Ground-state phase diagram of the 3-state Potts model on the square lattice

The infinite square lattice consists of the integer points (x, y), with metric R² = x² + y². Each site has one of 3 colours s, and H = Σ J δ(sᵢ, sⱼ), counting each pair once, with couplings labelled by symmetry class.

class | R² | example | pairs per site
1 | 1 | (0,0) to (1,0) | 2
3 | 4 | (0,0) to (2,0) | 2
5 | 8 | (0,0) to (2,2) | 2

Bound the ground-state energy per site, E₀, for all real J₁, J₃ and J₅.

With spatial averages P = ⟨δ(sᵢ, sⱼ)⟩, the energy per site is E = 2J₁P₁ + 2J₃P₃ + 2J₅P₅. An inequality that holds in every state of a small cluster can be averaged over all the cluster's symmetry images. That makes it a linear constraint on these moments in any configuration, periodic or not. Below, a, b, c, … are the values on a cluster's sites, in order, and brackets give the classes of their pairs.

On the straight row a (0,0), b (1,0), c (2,0) [ab, bc in class 1; ac in 3], weights 1, −1, 1 give ⟨Σ N²⟩ = 3 − 4P₁ + 2P₃ ≥ 1, or L₁ = 1 − 2P₁ + P₃ ≥ 0. Here N is the total weight of the sites of one colour, and 3 integers with a given sum have the least Σ N² when as equal as possible.
On the right triangle a (0,0), b (2,0), c (0,2) [ab, ac in 3; bc in 5], weights −1, 1, 1 give ⟨Σ N²⟩ = 3 − 4P₃ + 2P₅ ≥ 1, or L₂ = 1 − 2P₃ + P₅ ≥ 0.
On the square a (0,0), b (2,0), c (0,2), d (2,2) [ab, ac, bd, cd in 3; ad, bc in 5], unit weights give ⟨Σ N²⟩ = 4 + 8P₃ + 4P₅ ≥ 4+1+1, or L₃ = −1 + 4P₃ + 2P₅ ≥ 0.
On a (−1,0), b (0,0), c (1,0), d (2,0), e (0,2), with [ab] for δ(a, b), add these lines, whose means follow the arrows:
  2[cd] + [ab] + [bc] → 4P₁
  [ac] + [bd] → 2P₃
  −2[de] → −2P₅
  [ae] − [ce] → 0, in a further class 4, with R² = 5
Over 3⁵ states the least sum is −1, so L₄ = 1 + 4P₁ + 2P₃ − 2P₅ ≥ 0.
On a (0,0), b (1,0), c (2,0), d (0,1), e (1,1), f (2,1), g (0,2), k (1,2), l (2,2), add:
  [ab] + [ad] + [bc] + [be] + [cf] + [de] + [dg] + [ef] + [ek] + [fl] + [gk] + [kl] → 12P₁
  [ac] + [ag] + [cl] + [gl] → 4P₃
  2([al] + [cg]) → 4P₅
Over 3⁹ states the least sum is 2, so L₅ = −1 + 6P₁ + 2P₃ + 2P₅ ≥ 0.
On a cluster of 12 sites, optimized weights (not listed), checked on all 3¹² states, give L₆ = −33 + 158P₁ + 78P₃ + 66P₅ ≥ 0.

These, with the obvious P₁ ≥ 0, P₃ ≥ 0, P₅ ≥ 0 and 1 − P₅ ≥ 0, enclose a polytope with 12 vertices. As E is linear, its least value at a vertex bounds E₀ from below.

vertex | k with Lₖ = 0 | P₁ | P₃ | P₅ | E
I | 1, 2 | 1 | 1 | 1 | 2J₁ + 2J₃ + 2J₅
II | 2 | 0 | 1 | 1 | 2J₃ + 2J₅
III | 3, 4, 5, 6 | 0 | 0 | 1/2 | J₅
IV | 1, 2 | 3/4 | 1/2 | 0 | (3J₁ + 2J₃)/2
V | 1 | 1/2 | 0 | 1 | J₁ + 2J₅
VI | 4 | 1/4 | 0 | 1 | (J₁ + 4J₅)/2
VII | 4 | 0 | 1/2 | 1 | J₃ + 2J₅
VIII | 1, 3 | 1/2 | 0 | 1/2 | J₁ + J₅
IX | 2, 5 | 0 | 1/2 | 0 | J₃
X | 1, 3 | 5/8 | 1/4 | 0 | (5J₁ + 2J₃)/4
XI | 3, 6 | 27/316 | 1/4 | 0 | (27J₁ + 79J₃)/158
XII | 5, 6 | 3/38 | 5/19 | 0 | (3J₁ + 10J₃)/19

Periodic structures realize these:
I: colour 1 everywhere.
II: colour 1 where x + y ≡ 0 mod 2; otherwise colour 2 (2-site √2×√2 cell).
III: colour 1 where x − y ≡ 0 mod 3; colour 2 for 1; otherwise colour 3 (3-site cell).
IV: colour 1 where y ≡ 0, 1 mod 4; otherwise colour 2 (4-site cell).
V: colour 1 where x − y ≡ 0, 1 mod 4; otherwise colour 2 (4-site cell).
VI: colour 1 where x − y ≡ 0 mod 4; colour 2 for 1; otherwise colour 3 (4-site cell).
VII: colour 1 where x − y ≡ 0 mod 4; colour 2 for 2; otherwise colour 3 (4-site cell).
VIII: colour 1 where x − y ≡ 0, 1 mod 6; colour 2 for 2, 3; otherwise colour 3 (6-site cell).
IX: colour 1 where 3x + 2y ≡ 0, 1 mod 6; colour 2 for 4, 5; otherwise colour 3 (6-site cell).
X: colour 1 at (0,0), (3,0), (0,3), (3,3); colour 2 at (0,1), (3,1), (0,2), (3,2); otherwise colour 3, with periods (4,0), (0,4) (16-site 4×4 cell).

No structure was found for XI or XII, so the bounds do not meet everywhere. At J₁ = 164, J₃ = 80, J₅ = 69, for example, XII and III give 68 ≤ E₀ ≤ 69, a gap of 0.18% of the range of the realized vertices' energies, 69 to 626. A realized vertex is a ground state wherever no adjacent vertex (in brackets) is lower, for example:
IV: J₁ + 2J₃ + 4J₅ ≥ 0 (I), J₁ ≤ 0 (IX), J₁ + 2J₃ ≤ 0 (X).
V: J₁ + 2J₃ ≥ 0 (I), J₁ ≤ 0 (VI), J₅ ≤ 0 (VIII).
VI: J₁ + 2J₅ ≤ 0 (III), J₁ ≥ 0 (V), 2J₃ ≥ J₁ (VII).
VII: J₃ ≥ 0 (II), J₃ + J₅ ≤ 0 (III), J₁ ≥ 2J₃ (VI).
VIII: J₁ ≤ 0 (III), J₅ ≥ 0 (V), J₁ + 2J₃ ≥ 4J₅ (X).
IX: J₃ + 2J₅ ≥ 0 (II), J₅ ≥ J₃ (III), J₁ ≥ 0 (IV), J₁ ≥ 3J₃ (XII).
X: J₁ + 2J₃ ≥ 0 (IV), 4J₅ ≥ J₁ + 2J₃ (VIII), J₁ ≤ 0 (XI).

The last table starts from the box in which each moment has its own range, and admits the Lₖ by cluster size. It counts the region's vertices and those that a structure realizes. The searches whose results were kept took 0.9 s.

inequalities | vertices | realized | relative volume
none | 8 | 2 | 2.11
up to 3 sites | 8 | 5 | 1.10
up to 4 sites | 10 | 8 | 1.03
up to 5 sites | 11 | 10 | 1.004
up to 9 sites | 11 | 10 | 1.000005
up to 12 sites | 12 | 10 | 1.000000